Delsarte–Yudin bounds for 31 particles on the sphere S³ with the logarithmic repulsion −ln r

N = 31 classical particles lie on the unit sphere in ℝ⁴, and r is the chord between two. The energy E sums −ln r over all 465 pairs, and E₀ is its minimum.

Bounds are rounded outwards (lower ones down, upper ones up). Gaps come from the printed bounds.

With t = x·y = 1 − r²/2, a pair has f(t) = −½ ln(2 − 2t). The zonal polynomials of S³ are P₁ = t, P₂ = (4t² − 1)/3, P₃ = 2t³ − t, P₄ = (16t⁴ − 12t² + 1)/5, P₅ = (16t⁵ − 16t³ + 3t)/3, P₆ = (64t⁶ − 80t⁴ + 24t² − 1)/7, P₇ = 16t⁷ − 24t⁵ + 10t³ − t, … By the addition theorem, each structure factor S_k = 1 + (2/31) Σ_pairs P_k(t) is a sum of squares. For h = Σ c_k P_k,
E = 480.5 c₀ − 15.5 h(1) + Σ_pairs (f − h) + 15.5 Σ_(k≥1) c_k S_k,
so E₀ ≥ 480.5 c₀ − 15.5 h(1) if h ≤ f and c₁, c₂, … ≥ 0.

Where should h touch f? The uniform moments are ⟨t^j⟩ = 0, 1/4, 0, 1/8, 0, 5/64, 0, … If S₁ to S_m vanished, a particle's 30 partners would have Σ t^j = 31⟨t^j⟩ − 1 = −1, 27/4, −1, 23/8, −1, 91/64, −1, … up to j = m. Rule m, the Gauss or Radau quadrature for these sums, puts w partners at each root t of a polynomial. As f's derivatives are nonnegative, its Hermite interpolant there is an h ≤ f. Each has c_k ≥ 0, and proves E₀ ≥ 15.5 Σ w f. The last column is the rule's own 1 + Σ w P_(m+1)(t), which no real configuration can make negative. All entries are calculated from the unrounded t and w.
m | polynomial | t (w) | f(t) | lower bound | S_(m+1)
1 | 30t + 1 | −1/30 (30) | −0.3630 | −168.8 | −9.0
2 | (t + 1)(116t − 23) | −1 (5.8), 0.198 (24.2) | −0.6931, −0.2361 | −150.9 | −9.2
3 | 104t² + 12t − 23 | −0.531 (14.23), 0.416 (15.77) | −0.5597, −0.07756 | −142.40 | −4.1
4 | (t + 1)(138t² − 22t − 23) | −1 (1.92), −0.336 (15.62), 0.496 (12.46) | −0.6931, −0.4915, −0.004314 | −140.485 | −3.3
5 | 34t³ + 12t² − 13t − 2 | −0.756 (6.04), −0.143 (13.82), 0.546 (10.15) | −0.6280, −0.4133, 0.04776 | −139.770 | −0.26
6 | (t + 1)(176t³ + 54t² − 66t − 9) | −1 (0.24), −0.726 (6.22), −0.129 (13.52), 0.548 (10.02) | −0.6931, −0.6195, −0.4070, 0.05037 | −139.749 | 4.0
At m = 7, 16t⁴ + 160t³ + 48t² − 60t − 9 has a root outside (−1, 1). Rule 6 has S₈ = 3.0, S₉ = −2.0, S₁₀ = 0.69, S₁₁ = 1.0, S₁₂ = 1.1.

For an explicit h of degree 6, round the nodes to −1, −0.75, −0.75, −0.15, −0.15, 0.55, 0.55 (doubled where h is tangent). Calculated unrounded and shown to 6 decimals, f's divided differences are
order 0: −0.693147, −0.626381, −0.626381, −0.416455, −0.416455, 0.05268, 0.05268
order 1: 0.267063, 0.285714, 0.349878, 0.434783, 0.670193, 1.111111
order 2: 0.074606, 0.10694, 0.141507, 0.3363, 0.629884
order 3: 0.03804, 0.057612, 0.14984, 0.419405
order 4: 0.023027, 0.070945, 0.207357
order 5: 0.030915, 0.104933
order 6: 0.047754
h = −0.693147 + 0.267063(t + 1) + 0.074606(t + 1)(t + 0.75) + 0.03804(t + 1)(t + 0.75)² + 0.023027(t + 1)(t + 0.75)²(t + 0.15) + 0.030915(t + 1)(t + 0.75)²(t + 0.15)² + 0.047754(t + 1)(t + 0.75)²(t + 0.15)²(t − 0.55)
= −0.346731 + 0.497762t + 0.241862t² + 0.171339t³ + 0.171429t⁴ + 0.13836t⁵ + 0.047754t⁶
= −0.261106 + 0.626669 P₁ + 0.297972 P₂ + 0.15485 P₃ + 0.072225 P₄ + 0.025943 P₅ + 0.005223 P₆.
Here f − h = (t + 1)(t + 0.75)²(t + 0.15)²(t − 0.55)² f⁽⁷⁾(ξ)/5040 ≥ 0, h(1) = 0.921776 and E₀ ≥ −139.75.

Rule 6 violates S₉ ≥ 0. Linear programs go further, with h ≤ f proved in interval arithmetic.
degree | k > 6 held at S_k ≈ 0 | nearest shells t (w) with w ≥ 0.01, uncertified | lower bound | next S_k ≤ −0.002 (k ≤ 22) | seconds
9 | 9 | −0.453 (4.27), −0.08 (11.5), 0.552 (9.77) | −139.717 | S₁₀ = −0.40 | 0.04
10 | 9, 10 | −0.386 (4.92), −0.064 (10.5), 0.553 (9.74) | −139.716 | S₁₁ = −0.14 | 0.05
11 | 9, 10, 11 | −0.237 (4.22), −0.041 (8.53), 0.553 (9.7) | −139.712 | – | 0.05

The best of 1000 numerical descents has, numerically, 17 kinds of site, with t from −0.897 to 0.641. Its verified energy gives −139.712 ≤ E₀ ≤ −139.563. Random positions average −116.25, so the correlation energy (the amount that the upper bound saves) is 23.31. Relative to the correlation energy, the gap is 125% at degree 1, 49% at 2, 12% at 3, 4.0% at 4, 0.89% at 5, 0.80% at 6, 0.66% at 9, 0.66% at 10 and 0.64% at 11.

Of the remaining gap of 0.149, Σ (f − h) supplies 44.0% (all shares are uncertified, and from unrounded values). Here the trial's pairs are assigned to the relaxed optimum's nearest shell in t:
r | partners, relaxed | partners, trial | share of gap
0.945 | 9.70 | 9.87 | 36.3%
1.443 | 8.53 | 5.81 | 2.5%
1.573 | 4.22 | 7.68 | under 0.1%
1.711 | 2.91 | 2.06 | 0.2%
1.893 | 4.64 | 4.58 | 5.0%
The S_k supply 56.0%. Forbidding P_k at degree 11 adds the last column to the relative gap. A 0 means zero within the solvers' tolerance.
k | c_k | relaxed S_k | trial S_k | share of gap | loss
1 | 0.623 | 0 | 0 | 0% | 588%
2 | 0.291 | 0 | 0.00045 | 1.4% | 108%
3 | 0.147 | 0 | 0.0011 | 1.6% | 38%
4 | 0.0627 | 0 | 0.0047 | 3.1% | 11%
5 | 0.0209 | 0 | 0.077 | 16.7% | 2.8%
6 | 0 | 0.22 | 0.64 | 0% | 0
7 | 0 | 3.8 | 3.3 | 0% | 0
8 | 0 | 1.9 | 1.4 | 0% | 0
9 | 0.00420 | 0 | 0.21 | 9.2% | 0.16%
10 | 0.00202 | 0 | 0.69 | 14.7% | 0.023%
11 | 0.00168 | 0 | 0.53 | 9.3% | 0.015%

No slack term can exceed the gap, so a ground state has every r ≥ 0.47 (by interval bounds on the last f − h; the trial's least is 0.847) and S₁ ≤ 0.149/(15.5c₁) ≤ 0.016, or |Σx| ≤ 0.71.